Two electrons in an elliptic quantum dot in a magnetic field

Two electrons in a trap with frequencies 1 and 1.2, and a magnetic field of cyclotron frequency 1, have the relative Hamiltonian H = p² + ¼[1.25x² + 1.69y²] − 0.5L + λ/r on ℝ², in oscillator units, with λ = 6 and L the angular momentum. E₁ ≤ E₂ ≤ … are its triplet levels that are odd under inversion.

Bounds, including ρ, are rounded outwards (lower ones down, upper ones up), and the starting bound on E₉ is lowered by a further 0.001. Gaps come from the printed numbers.

At λ = 0 the modes have frequencies ½[√(2.2² + 1²) ∓ √(0.2² + 1²)], so the levels 0.6984(i + ½) + 1.7182(j + ½), with i + j odd, begin with 1.9067 at (1, 0), 2.9265 at (0, 1), 3.3035 at (3, 0), 4.3233 at (2, 1), 4.7003 at (5, 0), 5.3431 at (1, 2), 5.7201 at (4, 1), 6.0971 at (7, 0) and 6.3629 at (0, 3). The tangent 6/r ≥ 9/2.44 − 3r²/2.44³ takes 0.8261 off each squared trap frequency, leaving modes 0.2487 and 1.3138. So E₁ ≥ 4.718 from 3.6885 + 1.5 × 0.2487 + 0.5 × 1.3138 and E₂ ≥ 5.215 from 3.6885 + 3.5 × 0.2487 + 0.5 × 1.3138.

Trial functions are rᵏ exp(ilθ) exp(−0.3r²), with θ the angle from the x axis and |l| ≤ k ≤ D. H sends rᵏ to (l² − k²)rᵏ⁻² + λrᵏ⁻¹ + (1.2k + 1.2 − 0.5l)rᵏ + (0.0625 − 0.11 cos²θ)rᵏ⁺², and between l = −1, 1 and 3, cos²θ has diagonal 1/2, 1/2, 1/2 and couplings 1/4 and 1/4.

Levels rise with λ, and if Eₙ₊₁ ≥ ρ, a state with mean η < ρ and variance σ² proves Eₙ ≥ η − σ²/(ρ − η). So start from E₉ ≥ 6.361, and raise λ while the Ritz value of E₈ (D = 28) stays under that.
λ | Ritz values just below η | η − σ²/(ρ − η) | from here on
0.7 | 4.73, 4.94, 5.75, 6.01 | 6.2996 − (4.9×10⁻¹⁹)/(6.361 − 6.2996) | E₈ ≥ 6.299
1.3 | 3.86, 5.06, 5.14, 6.09 | 6.2467 − (1.6×10⁻²³)/(6.299 − 6.2467) | E₇ ≥ 6.246
1.5 | 3.90, 3.94, 5.17, 5.21 | 6.2051 − (7.4×10⁻²⁶)/(6.246 − 6.2051) | E₆ ≥ 6.205
3.4 | 3.92, 4.72, 4.98, 5.84 | 6.1526 − (4.6×10⁻²⁴)/(6.205 − 6.1526) | E₅ ≥ 6.152
4.2 | 4.33, 5.04, 5.40 | 6.0957 − (1.9×10⁻²¹)/(6.152 − 6.0957) | E₄ ≥ 6.095
5.5 | 4.95, 5.55 | 6.0386 − (2.1×10⁻²⁵)/(6.095 − 6.0386) | E₃ ≥ 6.038

At λ = 6, take ρ = 6.038. On the lowest two Ritz vectors, each negative eigenvalue μ of H − ρ against (H − ρ)² gives one of Lehmann's lower bounds ρ + 1/μ, from E₂ down. E₁'s gap is relative to its Coulomb shift 3.27.
D | functions | E₂ | E₁ | σ² for E₁ | gap | time
4 | 12 | [5.50, 5.81] | [5.158, 5.182] | 0.011 | 0.73% | 9 ms
6 | 24 | [5.722, 5.747] | [5.17634, 5.17684] | 0.00040 | 0.015% | 10 ms
8 | 40 | [5.74201, 5.74301] | [5.176675, 5.176688] | 1.0×10⁻⁵ | 0.00040% | 20 ms
12 | 84 | [5.74291211, 5.74291254] | [5.176684679, 5.176684682] | 2.4×10⁻⁹ | 9.2×10⁻⁸% | 40 ms
For E₁ alone, ρ = 5.215 would have served too. E₁'s trial state has weights 0.0214, 0.8679, 0.1073, 0.0032 in l = −1, 1, 3, 5, and under 0.0001 in each other l.